TM gap above band 6 of a rectangular photonic crystal of square rods, with plane group p2gg

Light in the plane of an infinite crystal obeys −∇²E = (2πν)² εE, for the field perpendicular to the plane, where ν is 1 over the vacuum wavelength. The cell is spanned by perpendicular vectors of lengths 1 and 1.5. With centres in fractional coordinates, ε = 9 in squares of side 0.14 (parallel to the axes) centred at (0, 1/2) and (1/2, 0); ε = 9 in squares of side 0.1 (parallel to the axes) centred at (0.2, 0.8), (0.3, 0.3), (0.7, 0.7) and (0.8, 0.2); and ε = 1 elsewhere. Bound max ν₆(k) and min ν₇(k) over the Brillouin zone.

Bounds, including that on |k|, are rounded outwards (lower ones down, upper ones up). So are the percentages that bound gap/midgap, which come from the printed bounds on ν.

Wave vectors are listed in the reciprocal basis, so exp(2πi G·r) is periodic for integers G = (h, j), and |G|² = h² + (4/9)j². The squares fill f = 2×0.14²/1.5 ≈ 0.02613 and 4×0.1²/1.5 ≈ 0.02667 of the cell. So ε has mean 1.422 and Fourier coefficients 8 × Σ f F S, where F is the product of sin x/x at x = π × side × each Cartesian component of G, and S is the mean of exp(−2πi G·r) over the centres. These are the first few, with each entry calculated from unrounded values:

G | G² | F | S | coefficient
(0, 1) | 4/9 | 0.986, 0.993 | 0, 0 | 0
(1, 0) | 1 | 0.968, 0.984 | 0, 0 | 0
(1, 1) | 13/9 | 0.954, 0.976 | −1, 0.095 | −0.180
(0, 2) | 16/9 | 0.944, 0.971 | 1, −0.809 | 0.030
(1, 2) | 25/9 | 0.914, 0.955 | 0, 0.559 | 0.114
(2, 0) | 4 | 0.876, 0.935 | 1, −0.809 | 0.022
(0, 3) | 4 | 0.876, 0.935 | 0, 0 | 0

Write [g] for a function's matrix in the kept plane waves. Ritz's method, with [ε], gives upper bounds. By Cauchy–Schwarz, multiplication by a positive g is at least the operator that is [1/g]⁻¹ on those waves and 0 on the rest. Apply that to g = c − ε, with a constant c > 9. The omitted waves then decouple and see ε = c. So replacing [ε] by c − [1/g]⁻¹ gives lower bounds, so long as each omitted wave has |k + G|² ≥ cν².

Symmetry and time reversal leave 1/4 of the zone, a quadrilateral with corners Γ = (0, 0), Y = (0, 1/2), X = (1/2, 0) and S = (1/2, 1/2). There |k| ≤ 0.601, so c = (least omitted |G| − 0.601)²/1.07², rounded down, serves up to ν = 1.07. Where a coarse search puts the edges:

waves | next G² | c | ν₆ at (1/8, 0) | ν₇ at Γ | time
15 | 4 | 1.7 | ≤ 0.863, no lower bound | ≤ 0.976, no lower bound | 4 ms
47 | 97/9 | 6.28 | ≤ 0.826, no lower bound | ≤ 0.954, no lower bound | 6 ms
133 | 256/9 | 19.5 | [0.755, 0.801] | [0.920, 0.939] | 42 ms
349 | 676/9 | 56.8 | [0.7881, 0.7943] | [0.9320, 0.9348] | 0.3 s

With 349 waves, the symmetry points and corners have:

k | vacuum ν² | ν₆ | ν₇
Γ | 0, 4/9 (×2), 1 (×2), 13/9 (×4) | [0.771, 0.777] | [0.932, 0.935]
Y | 1/9 (×2), 1 (×2), 10/9 (×4) | [0.773, 0.780] | [0.983, 0.986]
X | 1/4 (×2), 25/36 (×4), 73/36 (×4) | [0.680, 0.685] | [0.991, 0.996]
S | 13/36 (×4), 5/4 (×4) | [0.761, 0.768] | [0.983, 0.987]

The quadratic form is convex in k. So on a triangle, the top Ritz value in the centre's six lowest states is greatest at a corner, and bounds ν₆ from above. Five triangles give ν₆ ≤ 0.8415:

corners | its ν there
Γ, Y, (1/4, 1/4) | 0.8068, 0.8138, 0.8138
Γ, (1/4, 0), (1/4, 1/4) | 0.8252, 0.7831, 0.7915
(1/4, 0), X, (1/4, 1/4) | 0.7782, 0.6984, 0.8036
(1/4, 1/4), Y, S | 0.7944, 0.8415, 0.8016
(1/4, 1/4), X, S | 0.7956, 0.7114, 0.8109

For ν₇, take the lower-bound form, replace it by its tangent in k at the centre, and add a large penalty, of rank six, on its own six lowest states there. The least eigenvalue is then at most ν₇², and concave in k, so it's least at a corner. Five triangles give ν₇ ≥ 0.8921:

corners | its ν there
Γ, Y, (1/4, 1/4) | 0.8993, 0.9432, 0.9382
Γ, (1/4, 0), (1/4, 1/4) | 0.8921, 0.9505, 0.9513
(1/4, 0), X, (1/4, 1/4) | 0.9533, 0.9715, 0.9546
(1/4, 1/4), Y, S | 0.9561, 0.9202, 0.9394
(1/4, 1/4), X, S | 0.9531, 0.9607, 0.9447

Now bisect the worst cell repeatedly, each half keeping its parent's bound if that is better.

triangles | max ν₆ ≤ | min ν₇ ≥ | gap/midgap ≥ | time
2 + 2 | 0.9058 | 0.8156 | not proved | 0.2 s
5 + 5 | 0.8415 | 0.8921 | 5.8% | 0.5 s
20 + 20 | 0.8032 | 0.9298 | 14.6% | 2.7 s
80 + 80 | 0.7947 | 0.9320 | 15.9% | 11 s
240 + 80 | 0.7944 | 0.9320 | 15.9% | 16 s

So 0.7944 < ν < 0.9320 has no TM mode. Conversely ν₆ ≥ 0.7881 at (1/8, 0) and ν₇ ≤ 0.9348 at Γ, which encloses both edges and limits the ratio to 17.1%. Before rounding, the cutoff's uncertainty in those two levels makes up nearly all of the enclosures' combined width. Those two Ritz states hold 66% and 26% of their electric energy where ε = 9.

TE modes fill this gap: band 4 runs from below 0.588 at S to above 0.931 at Γ and band 6 runs from below 0.808 at X to above 1.069 at Γ.

With 147 waves and other sizes:

side | max ν₆ | min ν₇
0.11, 0.07 | [0.836, 0.929] | [0.956, 1.019]
0.13, 0.09 | [0.756, 0.841] | [0.923, 0.958]
0.15, 0.11 | [0.699, 0.764] | [0.901, 0.924]
0.17, 0.13 | [0.653, 0.701] | [0.882, 0.901]

Raising ε anywhere lowers every frequency, so 0.841 < ν < 0.901 stays free of TM modes even if each side errs independently by up to 0.01.